Twelve spin-½ electrons on Haldane's sphere at 2l = 11 with Coulomb repulsion, total spin 3

N = 12 spin-½ electrons share the 12 orbitals of one Landau level on a sphere, a finite shell with l = 11/2. That is the value 2l = N − 1 of the ferromagnetic ν = 1 state. With n_m the number of pairs of angular momentum 2l − m (spin triplets for odd m, singlets otherwise), and Haldane's pseudopotentials V_m as coefficients,
H = 0.9602 n₀ + 0.4908 n₁ + 0.3766 n₂ + 0.3215 n₃ + 0.2885 n₄ + 0.2667 n₅ + 0.2515 n₆ + 0.2406 n₇ + 0.2328 n₈ + 0.2275 n₉ + 0.2241 n₁₀ + 0.2225 n₁₁.
These are the rounded values for 1/r (in units of e²/εℓ) in the n = 0 Landau level, with r the chord in magnetic lengths ℓ and radius √(11/2). There is no neutralizing background. Bound the lowest energy E with total spin S = 3.

Bounds are rounded outwards (lower ones down, upper ones up), and the certificate's constant down. Gaps come from the printed numbers.

The 12 numbers n_m ≥ 0 sum to 66, of which S(S + 1)/2 + 3N(N − 2)/8 = 51 are triplets. Spread evenly over the pair states they give 25.021, the mean energy of all 44,044 states with S = S_z = 3. The best S = 3 vector in 2,456 occupation states (0.9 s) gives E ≤ 23.061. Gaps to the upper bound are given as shares of the 1.960 gained below that mean.

Minimizing ⟨H⟩ over mean n_m, under conditions that every state obeys, bounds E from below. The rank-k density multipole has the square G_k = 12 + 2 Σ R_k(m) n_m ≥ 0, where the 6j symbol in R_k(m) = 12(−1)^m{11/2 11/2 11−m; 11/2 11/2 k} makes it a polynomial in x = (11 − m)(12 − m)/71.5 − 1: R₁ = x, R₂ = (429 x² + 6 x − 143)/280. The spin density gives G′_k = 36 + 2 (Σ_triplet − 3 Σ_singlet) R_k n_m ≥ 0.
With G₁ alone, the minimum 20.318 has n₃ = 43.6, n₄ = 15 and n₅ = 7.4, where R₁ ≈ 0.007, −0.217, −0.413 and G₁ = 0.
With G₁ and G₂ alone, the minimum 22.040 has n₁ ≈ 8.56, n₂ = 15, n₃ ≈ 27.76 and n₁₁ = 323/22, where R₂ ≈ −0.055, −0.403, −0.510, 1.000 and G₁ = G₂ = 0.
With G₁, …, G₃ alone, the minimum 22.624 has n₁ ≈ 16.12, n₂ = 15, n₃ ≈ 5.98, n₅ ≈ 7.19 and n₇ ≈ 21.71, where R₃ ≈ −0.429, −0.393, −0.049, 0.455, 0.176 and G₁ = G₂ = G₃ = 0.
With G₁, …, G₄ alone, the minimum 22.716 has n₁ ≈ 18.31, n₂ = 681/55, n₅ ≈ 24.97, n₆ = 144/55, n₇ ≈ 1.71 and n₁₁ ≈ 6.01, where R₄ ≈ −0.478, 0.055, −0.087, −0.390, −0.432, 1.000 and G₁ = G₂ = G₃ = G₄ = 0.
Each row gives the bound, and the multipole that its minimum violates most (relative to its constant term), both from unrounded n_m.
conditions | E ≥ | gap | worst multipole | time
G_k, k ≤ 1 | 20.318 | 140% | G₂ = −50 | <1 ms
G_k, k ≤ 2 | 22.040 | 52% | G₃ = −39 | 2 ms
G_k, k ≤ 3 | 22.624 | 22% | G₄ = −17 | 2 ms
G_k, k ≤ 4 | 22.716 | 18% | G₅ = −18 | 2 ms
G_k, k ≤ 5 | 22.760 | 15% | G₆ = −5.2 | 3 ms
G_k, k ≤ 6 | 22.763 | 15% | G₇ = −7.6 | 4 ms
G_k, k ≤ 8 | 22.764 | 15% | G′₂ = −18 | 4 ms
G_k, k ≤ 10 | 22.764 | 15% | G′₂ = −19 | 5 ms
all G_k, G′_k | 22.764 | 15% | all ≥ 0 | 20 ms
Onsager's choice, subtracting the potential's own multipole expansion, gives 22.761 (gap 15%).

A rounded certificate for the full linear program subtracts
0.1804 G₁ + 0.1289 G₂ + 0.0773 G₃ + 0.0386 G₄ + 0.0159 G₅ + 0.0053 G₆ + 0.0013 G₇ + 0.0002 G₈
from H, leaving the constant −5.37480 and pair energies ≥ 0.42630. So E ≥ 66·0.42630 − 5.37480 ≥ 22.761. The best trial state's excess of 0.300 over that sits, by unrounded values, in G₃ (22%), G₁ (20%), G₄ (19%), G₂ (18%), G₅ (12%) and G₆ (5%), with the other 4% in smaller terms. The unrounded certificate, which isn't printed, proves the stronger 22.764.

For cubic O, O†O + OO† has no three-body part, so it constrains the n_m too. Its positivity for O = a†a†a† (T1: 28 blocks up to 4×4, 50 ms) gives 22.955 (gap 5.4%). Adding O = a†a†a (T2: 33 blocks up to 12×12, 0.2 s) gives 22.965 (gap 4.9%). In all, 22.965 ≤ E ≤ 23.061, with the lower bound from the run with T2, whose own certificate isn't printed.

The mean n_m for m ≤ 9 at each optimum, and the structure factor from all the unrounded n_m (uncertified):
m | x | spread evenly | linear program | + T1, T2 | best trial
0 | 0.85 | 4.42 | 0.0006 | 0.59 | 0.80
1 | 0.54 | 16.23 | 20.99 | 19.37 | 18.93
2 | 0.26 | 3.65 | 0.09 | 2.46 | 3.03
3 | 0.01 | 13.14 | 16.56 | 13.87 | 13.42
4 | −0.22 | 2.88 | 1.49 | 3.47 | 3.82
5 | −0.41 | 10.05 | 9.39 | 9.20 | 9.18
6 | −0.58 | 2.12 | 6.40 | 3.85 | 3.57
7 | −0.72 | 6.95 | 0.85 | 5.35 | 5.82
8 | −0.83 | 1.35 | 7.02 | 3.20 | 2.59
9 | −0.92 | 3.86 | 1.66 | 2.68 | 3.05
G_k/12 for k = 1, …, 11, linear program: 0, 0, 0, 0, 0, 0, 0, 0, 0.01, 1.74, 1.01.
+ T1, T2: 0.00, 0.05, 0.05, 0.09, 0.15, 0.20, 0.28, 0.36, 0.49, 0.69, 0.89.
Best trial: 0.03, 0.03, 0.07, 0.12, 0.18, 0.25, 0.34, 0.43, 0.53, 0.63, 0.75.

The same conditions, spin by spin:
S | E ≥ | E ≤
0 | 23.046 | 23.332
1 | 23.032 | 23.244
2 | 23.005 | 23.153
3 | 22.965 | 23.061
4 | 22.912 | 22.965
5 | 22.845 | 22.867
6 | 22.764 | 22.765
So the ground state has S = 6.